Beyond T2 with three-electron density matrices: H₂SiCH⁻ with its H1–C–Si–H2 dihedral at 125°, (6e, 6o)

The model geometry is planar Cs, with these bond lengths in Å: Si–C 1.72; C–H1 1.11; Si–H2 1.51; Si–H3 1.54. Angles: H2–Si–C 120°, H3–Si–C 136°, H1–C–Si 112°. Dihedral: H2–Si–C–H1 180°. From there the two halves turn rigidly about Si–C, until the dihedral H1–C–Si–H2 is 125°. H is the Coulomb Hamiltonian of 6 electrons in the 6 natural orbitals of a singlet CASSCF/cc-pVDZ solution, with 9 inner orbitals kept full. This finite model is defined by its integrals in double precision, and its lower bounds say nothing about the continuum.

Orbitals (main atomic weights):
1: σ(Si–H2); H2 1s 58%, Si 3p 27%
2: σ(Si–C); C 2p 66%, Si 3p 16%
3: π(Si–C); Si 3p 50%, C 2p 42%
4: π*(Si–C); C 2p 48%, Si 3p 47%
5: σ*(Si–C, Si–H3); Si 3s 32%, C 2p 30%, Si 3p 11%
6: σ*(Si–H2); Si 3p 43%, H2 1s 38%

The determinant Φ with occupations |222000⟩ lies at −328.3648 hartree. E is H's lowest singlet eigenvalue, in millihartree (mEh) from there, and −E will be called the correlation energy. How much of the gap that the two-electron conditions leave do the four three-electron conditions close, and which of them matter?

Energy bounds are rounded outwards (lower ones down, upper ones up). The gaps and percentages that follow come from the printed numbers.

⟨H⟩ is linear in the one- and two-electron density matrices (the moments), so its minimum under conditions that every state obeys is a lower bound, here certified in interval arithmetic. The minimizing moments are called the optimum. With annihilators a, occupations n = a†a and their total N, ⟨B†B⟩ ≥ 0 for any linear combination B of monomials aa (D), a†a† (Q) or a†a (G). For aaa (T1) or a†aa (T2), the three-electron terms cancel in ⟨B†B + BB†⟩ ≥ 0. The moments are spin-invariant, and obey the sum rules ⟨X(N − 6)⟩ = ⟨XS_z⟩ = 0 for X = 1 or a†a.

Full CI (175 singlet functions) gives a state Ψ with the leading weights |222000⟩ 0.901, |220200⟩ 0.053, |211110⟩ 0.020, |202020⟩ 0.0090, |022002⟩ 0.0071, |200220⟩ 0.0018. Ψ proves E ≤ −76.5045 and is numerically exact, so a lower bound's gap to that is its own slack. With two-electron moments alone:
conditions | E ≥ | gap | gap over −E | seconds
DQG | −81.54 | 5.0355 | 6.6% | 0.3
DQG+T1 | −77.905 | 1.4005 | 1.8% | 0.5
DQG+T1+T2 | −76.774 | 0.2695 | 0.35% | 2.7

T1 and T2 each ask only that a sum of two squares be positive. With three-electron moments as further unknowns, each square can be held positive alone: ⟨B†B⟩ ≥ 0 for B of type aaa (D3) and a†a†a† (Q3), which add up to T1, and a†aa (E3) and a†a†a (F3), which add up to T2. The sum rules, now also with X = a†a†aa, tie the 20 electron triples to the 15 pairs. The unknowns grow from 372 to 3,067, and the new conditions are matrices of these sizes.
operators | size
D3, Q3, spin 1/2 | 70
D3, Q3, spin 3/2 | 20
E3, F3, spin 1/2 | 216
E3, F3, spin 3/2 | 90

Each line below adds some of them to DQG+T1+T2. An eigenvalue is the least value of a condition's mean square over B with coefficients of norm 1, and the last column has those below −10⁻⁵ of the conditions left out, at the optimum found. That optimum is uncertified. Its three-electron moments do not enter ⟨H⟩ and need not be unique, so one violated inequality can sometimes be mended at no cost, even where the whole condition cannot.
added | E ≥ | gap over −E | share of the DQG+T1+T2 gap closed | seconds | eigenvalues
D3 and Q3 | −76.774 | 0.35% | 0% | 35 | E3 −0.0027, F3 −0.0029
E3 | −76.5147 | 0.013% | 96% | 39 | Q3 −0.00019, F3 −0.00029
F3 | −76.5179 | 0.018% | 95% | 36 | D3 −0.00017, E3 −0.00025
E3 and F3 | −76.5064 | 0.0025% | 99.3% | 46 | –
all four | −76.5063 | 0.0024% | 99.3% | 46 | –

With D3 and Q3, the optimum violates F3, for example on orbitals 1 [σ(Si–H2)], 3 [π(Si–C)] and 4 [π*(Si–C)]. Take B₁ = a†₁↑a†₄↑a₃↓ and B₂ = a†₁↑a†₃↑a₄↓.
rounded mean of | Ψ | optimum
B₁†B₁ = (1−n₁↑)n₃↓(1−n₄↑) = n₃↓ − n₁↑n₃↓ − n₃↓n₄↑ + n₁↑n₃↓n₄↑ | 0.00915 | 0.00919
B₂†B₂ = (1−n₁↑)(1−n₃↑)n₄↓ | 0.00060 | 0.00049
B₁†B₂ = −(1−n₁↑)a†₃↑a†₃↓a₄↓a₄↑ | 0.00226 | 0.00229
In the last column the cross term's size exceeds the Cauchy–Schwarz limit √(0.00919×0.00049) = 0.00212. For B = B₁ − 4B₂, ⟨B†B⟩ = 0.00919 + 16×0.00049 − 8×0.00229 = −0.00129, against 0.00067 in Ψ. T2 lets this pass, because the optimum's ⟨BB†⟩ is about 13, which makes up for it. Imposing this 2×2 block alone gains next to nothing.

The optima can be compared with Ψ. In this selection, n with no arrow counts both spins, and S is an orbital's spin.
rounded mean of | Ψ | all four | DQG+T1+T2 | DQG
n₁ | 1.978 | 1.978 | 1.978 | 1.976
n₂ | 1.954 | 1.954 | 1.953 | 1.946
n₃ | 1.864 | 1.864 | 1.865 | 1.855
n₄ | 0.135 | 0.135 | 0.135 | 0.146
n₅ | 0.048 | 0.048 | 0.049 | 0.054
n₆ | 0.020 | 0.020 | 0.021 | 0.023
a†₄↑a†₄↓a₃↓a₃↑ | −0.225 | −0.225 | −0.225 | −0.232
a†₅↑a†₅↓a₂↓a₂↑ | −0.101 | −0.101 | −0.103 | −0.104
a†₆↑a†₆↓a₁↓a₁↑ | −0.088 | −0.088 | −0.088 | −0.094
S₄·S₅ | −0.011 | −0.011 | −0.012 | −0.014
S₂·S₃ | −0.011 | −0.011 | −0.012 | −0.013

So −76.5063 ≤ E ≤ −76.5045. The three-electron conditions divide the gap by about 0.2695/0.0018 = 150, for 17 times the run time.